Bounds on the magnetization curve of the spin-1/2 Heisenberg antiferromagnet on the J₁–J₂–J₃ simple cubic lattice, J = (1, 1, 1)

Spins 1/2 sit on the infinite J₁–J₂–J₃ simple cubic lattice. Its 3D cell has one site (A), and A(1,0,0) is A shifted by (1,0,0) cells. Each cell's 13 bonds form three symmetry classes:
class 1, J₁ = 1: A–A(1,0,0), A–A(0,1,0), A–A(0,0,1) (first neighbours, making a connected net)
class 2, J₂ = 1: A–A(1,1,0), A–A(1,−1,0), A–A(1,0,1), A–A(1,0,−1), A–A(0,1,1), A–A(0,1,−1) (second neighbours, making separate nets)
class 3, J₃ = 1: A–A(1,1,1), A–A(1,1,−1), A–A(1,−1,1), A–A(1,−1,−1) (third neighbours, making separate nets)
H = Σ J Sᵢ·Sⱼ − h Σ Sᶻᵢ counts each bond once, with ħ = 1. Bound the ground-state energy per site e at every h ≥ 0, and the field h* at which all spins become polarized.

Decimal bounds and ranges are rounded outwards (lower ends down, upper ends up). Gaps come from the rounded bounds.

Let c₁, c₂, c₃ be the mean of ⟨S·S⟩ over each class, and m that of ⟨Sᶻ⟩. Then e = 3c₁ + 6c₂ + 4c₃ − hm. A piece with total spin T has Tᶻ ≤ T, so any rising line under its levels, plotted against T, is an operator inequality in Tᶻ. Averaged over the piece's symmetry copies, it holds for these means in any state. S₁, S₂, … are a piece's spins as listed, and a sum of spins shares its letter with its quantum number.

The bond A–A(1,0,0) has levels −3/4, 1/4 at T = 0, 1, so c₁ ≥ max[−3/4, 2m − 3/4].
The bond A–A(1,1,0) likewise gives c₂ ≥ max[−3/4, 2m − 3/4].
The bond A–A(1,1,1) likewise gives c₃ ≥ max[−3/4, 2m − 3/4].
(a) On the 5-site simplex {A, A(1,0,0), A(0,−1,0), A(0,0,−1), A(1,−1,−1)}, T = S₁+…+S₅ gives (the sum of all pairs' products among S₁, S₂, S₃, S₄, S₅) = (1/2)T(T+1) − 15/8. Its lowest level for each T is −3/2, 0, 5/2 at T = 1/2, 3/2, 5/2, and Tᶻ averages to 5m. So
  3c₁ + 6c₂ + c₃ ≥ max[−3/2, (15/2)m − 9/4, (25/2)m − 15/4].
(b) On the eight-arm star {A, A(1,1,1), A(1,1,−1), A(1,−1,1), A(1,−1,−1), A(−1,1,1), A(−1,1,−1), A(−1,−1,1), A(−1,−1,−1)}, K = S₂+…+S₉ and T = S₁+K give S₁·K = (1/2)T(T+1) − (1/2)K(K+1) − 3/8. Its lowest level for each T is −1, −3/2, −2, −5/2, 2 at T = 1/2, 3/2, 5/2, 7/2, 9/2, and Tᶻ averages to 9m. So
  8c₃ ≥ max[−5/2, (81/2)m − 73/4].

Minimizing e under these, with c₁ ≤ 1/4, c₂ ≤ 1/4, c₃ ≤ 1/4 and |m| ≤ 1/2, gives a broken line:
h | optimal c₁, c₂, c₃ | optimal m | e ≥
0 to 15/2 | 1/4, −31/96, −5/16 | 1/10 | −39/16 − (1/10)h
15/2 to 27/2 | 1/4, −67/384, −5/16 | 7/32 | −99/64 − (7/32)h
27/2 to 37/2 | 1/4, −1/10, −3/20 | 3/10 | −9/20 − (3/10)h
above 37/2 | 1/4, 1/4, 1/4 | 1/2 | 13/4 − (1/2)h
As e is concave in h, and its slope is at least −1/2, only the corners need proof, each by a positive combination of the inequalities:
  h = 0: e = (3c₁ + 6c₂ + c₃) + 3c₃ ≥ −3/2 − 15/16 = −39/16
  h = 15/2: e = (1/2)(6c₁ + 12c₂ + 2c₃ − 15m) + 3c₃ ≥ −9/4 − 15/16 = −51/16
  h = 27/2: e = 3(c₃ − 2m) + (1/2)(6c₁ + 12c₂ + 2c₃ − 15m) ≥ −9/4 − 9/4 = −9/2
  h = 37/2: e = 3(c₃ − 2m) + (1/2)(6c₁ + 12c₂ + 2c₃ − 25m) ≥ −9/4 − 15/4 = −6

Trial states give upper bounds. In the cone state the spins have an azimuth advancing by 0°, 0° and 180° per cell along the axes, and one polar angle θ. So e ≤ −(5/4) sin²θ + (13/4) cos²θ − (1/2)h cos θ, which is least at cos θ = (1/18)h, up to 1.
State 1 has all spins up: c₁ = 1/4, c₂ = 1/4, c₃ = 1/4 and m = 1/2, so e ≤ 13/4 − (1/2)h.

The pieces are added one at a time below. Gaps are relative to 1.250, the size of the trial energy at h = 0. The last column is what the inequalities allow once e is at most the trial energy, before that is rounded.
h | e ≥ from bonds | with (a) | with (b) | e ≤ | gap | m over its saturated value
0 | −9.750 | −3.750 | −2.438 | −1.250 (cone) | 95% | ≤ 0.49
5 | −9.750 | −3.750 | −2.938 | −1.597 (cone) | 107% | ≤ 0.66
10 | −9.750 | −4.150 | −3.735 | −2.638 (cone) | 88% | 0.04 to 0.80
15 | −9.750 | −4.950 | −4.950 | −4.375 (cone) | 46% | 0.31 to 0.93

Above h = 37/2 the lower bound equals the polarized state's energy, so h* ≤ 37/2. The cone is lower than that state up to h = 18. So 18.000 ≤ h* ≤ 18.500.